The order of the low levels of Li₂H₂⁶⁺ (triangle with a tail, R = 1.25 bohr)

Two electrons move in the continuum around fixed nuclei: H(1), H(2) and Li(1) form an equilateral triangle of side R, and Li(2) is a distance R beyond Li(1), on the line from the triangle's centre, where R = 1.25. In atomic units Ĥ = h₁ + h₂ + 1/r₁₂, with h = −∇²/2 − 1/r_H(1) − 1/r_H(2) − 3/r_Li(1) − 3/r_Li(2). Energies omit the nuclear repulsion, 1/1.25 + 2·3/1.25 + 9/1.25 + 2·3/2.4148 ≈ 15.285. The point group is C2v, with H(1) at (0, 0.63, −1.28), H(2) at (0, −0.63, −1.28), Li(1) at (0, 0, −0.20) and Li(2) at (0, 0, 1.05). Levels are numbered 1¹A₁, 2¹A₁, … in each sector. How much of their order can be proved?

Bounds are rounded outwards (lower ones down, upper ones up). Gaps come from the printed numbers.

The states of h below −1.59 are counted by the eigenvalues above 1 of its Birman–Schwinger kernel. Expanding that in 2024 Sturmians, with a bound on the rest, shows that eigenvalue number 28 is at most 0.983, so there are only 27: 12×a₁ + 6×b₂ + 6×b₁ + 3×a₂. Gaussian orbitals |i⟩ approximate those, and 3×b₂ + 6×a₁ + 3×b₁ + a₂ more allow for correlation. Bounds on their residuals prove h ≥ Σ eᵢ|i⟩⟨i| − 1.59(1 − P), where P projects on all 40. These are the main ones used below, with their radius about the centre of charge, their mean inverse distance from each kind of centre (which shows where they sit) and their e:

orbital | √⟨r²⟩ | ⟨1/r_H(1)⟩ | ⟨1/r_Li(1)⟩ | ⟨1/r_Li(2)⟩ | e
1a₁ | 0.697 | 0.71 | 2.58 | 1.24 | −8.685
2a₁ | 1.07 | 0.53 | 1.37 | 2.62 | −7.443
3a₁ | 1.44 | 1.22 | 1.06 | 0.59 | −4.618
1b₂ | 1.26 | 0.72 | 1.01 | 0.74 | −4.440
1b₁ | 1.2 | 0.59 | 1.00 | 0.80 | −4.324
4a₁ | 1.5 | 0.53 | 0.98 | 0.88 | −3.579
2b₂ | 1.6 | 0.79 | 0.71 | 0.75 | −3.421

Without repulsion a configuration has its bare energy, the sum of its e. A state with an electron outside P is only known to lie above −8.685 − 1.59 = −10.275, a ceiling on every bound from these orbitals. Bazley's projection restores part of the repulsion: by Cauchy–Schwarz, 1/r₁₂ is at least the operator that is (Q r₁₂ Q)⁻¹ on a set Q of configurations and 0 elsewhere, so that replacement lowers every level. Here Q holds all 1600 products, and the true Ĥ in the same space gives upper bounds (45 s). Each gap is relative to the level's distance below the one-electron ion at −8.676.

level | leading configuration (uncertified) | its bare energy | lower | upper | gap
1¹A₁ | (1a₁)² 89% | −8.685 − 8.685 = −17.370 | −16.066 | −15.989 | 1.1%
1³A₁ | 1a₁ 2a₁ over 99% | −8.685 − 7.443 = −16.128 | −15.340 | −15.313 | 0.41%
2¹A₁ | 1a₁ 2a₁ 87% | −8.685 − 7.443 = −16.128 | −14.726 | −14.589 | 2.3%
3¹A₁ | (2a₁)² 90% | −7.443 − 7.443 = −14.886 | −13.482 | −13.336 | 3.1%
2³A₁ | 1a₁ 3a₁ 97% | −8.685 − 4.618 = −13.303 | −12.586 | −12.562 | 0.62%
4¹A₁ | 1a₁ 3a₁ 92% | −8.685 − 4.618 = −13.303 | −12.465 | −12.405 | 1.6%
1³B₂ | 1a₁ 1b₂ 98% | −8.685 − 4.440 = −13.125 | −12.337 | −12.314 | 0.63%
1¹B₂ | 1a₁ 1b₂ 96% | −8.685 − 4.440 = −13.125 | −12.231 | −12.186 | 1.3%
1³B₁ | 1a₁ 1b₁ 98% | −8.685 − 4.324 = −13.009 | −12.212 | −12.190 | 0.63%
1¹B₁ | 1a₁ 1b₁ 96% | −8.685 − 4.324 = −13.009 | −12.101 | −12.057 | 1.3%
3³A₁ | 1a₁ 4a₁ 94% | −8.685 − 3.579 = −12.264 | −11.561 | −11.538 | 0.80%
5¹A₁ | 1a₁ 4a₁ 78% | −8.685 − 3.579 = −12.264 | −11.502 | −11.462 | 1.4%
2¹B₂ | 1a₁ 2b₂ 85% | −8.685 − 3.421 = −12.106 | −11.477 | −11.447 | 1.1%
4³A₁ | 2a₁ 3a₁ 97% | −7.443 − 4.618 = −12.061 | −11.473 | −11.449 | 0.87%
2³B₂ | 1a₁ 2b₂ 93% | −8.685 − 3.421 = −12.106 | −11.473 | −11.444 | 1.0%

The same calculation puts every other level at −11.395 or above, so exactly 8·1 + 7·3 = 29 states lie lower, counting each level's spin and spatial degeneracy. The proved order is 1¹A₁ < 1³A₁ < 2¹A₁ < 3¹A₁ < 2³A₁ < 4¹A₁ < 1³B₂ < {1¹B₂, 1³B₁} < 1¹B₁ < 3³A₁ < {5¹A₁, 2¹B₂, 4³A₁, 2³B₂}, with overlapping enclosures in braces.

Separate Temple–Lehmann bounds with correlated Gaussians narrow 1¹A₁ to [−15.993274, −15.993145], 1³A₁ to [−15.3144573, −15.3144215] and 1³B₂ to [−12.31762, −12.31641].

Where one configuration makes up at least half of both a triplet and a singlet of the same symmetry, the best of these enclosures test Hund's rule. The means are those of the pure configuration in each spin:

configuration | levels | ⟨r₁₂⟩ | ⟨1/r₁₂⟩ | singlet − triplet | lower level
1a₁ 2a₁ | 1³A₁, 2¹A₁ | 1.37, 0.905 | 0.809, 1.59 | [0.5884215, 0.7254573] | triplet
1a₁ 3a₁ | 2³A₁, 4¹A₁ | 1.54, 1.47 | 0.765, 0.955 | [0.097, 0.181] | triplet
1a₁ 1b₂ | 1³B₂, 1¹B₂ | 1.40, 1.27 | 0.837, 1.02 | [0.08541, 0.13162] | triplet
1a₁ 1b₁ | 1³B₁, 1¹B₁ | 1.39, 1.25 | 0.845, 1.03 | [0.089, 0.155] | triplet
1a₁ 4a₁ | 3³A₁, 5¹A₁ | 1.55, 1.52 | 0.755, 0.896 | [0.036, 0.099] | triplet
1a₁ 2b₂ | 2³B₂, 2¹B₂ | 1.69, 1.67 | 0.689, 0.732 | [−0.033, 0.026] | undecided